Ground-state energy in 7 dimensions of matter with the Riesz repulsion 1/r⁹

Identical classical particles lie in 7 dimensions at mean density 1, with the pair energy v(r) = 1/r⁹. Bound e₀, the infimum of the energy per particle e over all periodic configurations, with any cell and any number of particles in it.

Bounds are rounded outwards (lower ones down, upper ones up). Gaps come from the printed bounds, and shares of the slack are rounded so that they add up.

The potential is a mixture of Gaussians, v = ∫ exp(−τr²) dμ with dμ = τ^(7/2) dτ/Γ(9/2). Each is positive and has a positive transform, so it contributes at least the larger of 0 and [(π/τ)^(7/2) − 1]/2. So split v at τ = π into the narrow part s = Γ(9/2, πr²)/(Γ(9/2) r⁹) and the wide part w, with ŵ(k) = ∫₀^π (π/τ)^(7/2) exp(−π²k²/τ) dμ. Poisson summation gives
e = b + ½ Σ n s(r) + ½ Σ m ŵ(k),
where n is the mean number of partners at distance r, m ≥ 0 is the Bragg intensity at |k| > 0 (1 for each reciprocal vector of a lattice), and transforms use exp(−2πik·x). Both sums are nonnegative, as in Onsager's argument, so e₀ ≥ b = [ŵ(0) − w(0)]/2 ≈ (14.84329 − 3.29851)/2, which rounds down to 5.77239.

The lowest six of 8 crystals, with both sums taken over all shells and their tails bounded:
crystal | first two r (n) | ½ Σ n s | first two k (m) | ½ Σ m ŵ | e, at most
D₇⁺ | 1.323 (64), 1.414 (84) | 1.05654 | 1.323 (64), 1.414 (84) | 0.41448 | 7.2435
E₇ | 1.346 (126), 1.903 (756) | 1.0966 | 1.287 (56), 1.486 (126) | 0.4338 | 7.3028
E₇* | 1.287 (56), 1.486 (126) | 1.15084 | 1.346 (126), 1.903 (756) | 0.42748 | 7.3508
D₇ | 1.281 (84), 1.811 (574) | 1.4956 | 1.104 (14), 1.461 (128) | 0.5767 | 7.8447
D₇* | 1.104 (14), 1.461 (128) | 2.00614 | 1.281 (84), 1.811 (574) | 0.53194 | 8.3105
A₇ | 1.219 (56), 1.724 (420) | 1.96064 | 1.085 (16), 1.421 (56) | 0.68341 | 8.4165

The sums can't both be small. For any radial Schwartz function g, Σ n g(r) − Σ m ĝ(k) = ĝ(0) − g(0), so g ≤ s and ĝ ≥ −ŵ give Cohn and Kumar's bound e₀ ≥ b + [ĝ(0) − g(0)]/2. One shell, the same in r and k, satisfies this identity for every cubic in x = πr² times e⁻ˣ if 8x² − 66x + 99 = 0 and n = m = eˣ/((4/7)x − 1). The larger root is x = 6.279, so r = 1.4138 and n = 206.1. A cubic can thus gain at most (206.1/2)(0.008138 + 0.003447), which rounds up to 1.20. With x = πr² and y = πk², the transform takes x, x², x³ times e⁻ˣ to 3.5 − y, 15.75 − 9y + y², 86.625 − 74.25y + 16.5y² − y³ times e⁻ʸ. So
g = (0.677 + 0.313x + 0.352x² − 0.0494x³) e⁻ˣ has
ĝ = (3.037225 + 0.18695y − 0.4631y² + 0.0494y³) e⁻ʸ.
Interval arithmetic proves both inequalities for this pair, which gains 1.1801125: e₀ ≥ 6.95.

Optimized polynomials, verified in the same way. Gaps are relative to the upper bound. The shells (uncertified) are the first with a weight over 0.001 in the relaxed optimum, the cheapest n, m ≥ 0 that obey Poisson's formula to that degree. No configuration need have them.
degree | r (n) | k (m) | lower bound | gap | seconds
3 | 1.414 (206) | 1.414 (206) | 6.966 | 3.8% | 0.07
7 | 1.374 (154), 2.037 (1574) | 1.374 (154), 2.037 (1574) | 7.1467 | 1.3% | 0.1
11 | 1.368 (147), 1.988 (1161) | 1.368 (147), 1.988 (1161) | 7.1749 | 0.95% | 0.1
19 | 1.366 (145), 1.972 (1041) | 1.366 (145), 1.972 (1041) | 7.1826 | 0.84% | 0.1
31 | 1.366 (145), 1.971 (1031) | 1.366 (145), 1.971 (1031) | 7.1831 | 0.83% | 0.1
So 7.1831 ≤ e₀ ≤ 7.2435.

On the D₇⁺ crystal, the slack n (s − g)/2 or m (ŵ + ĝ)/2 of the last g is shared as 32.9% at r = 1.323, 24.7% at r = 1.414, 1.5% at r = 1.936, 20.5% at k = 1.323, 16.9% at k = 1.414, 1.4% at k = 1.936 and 2.1% farther out.

With the g of degree 31, Σ n (s − g) is at most twice the gap of 0.0604 in any configuration at least as good as the best crystal here. For r ≤ 1.1, s − g ≥ 0.12, so a particle averages at most 1.1 partners there, where an ideal gas has 9.2.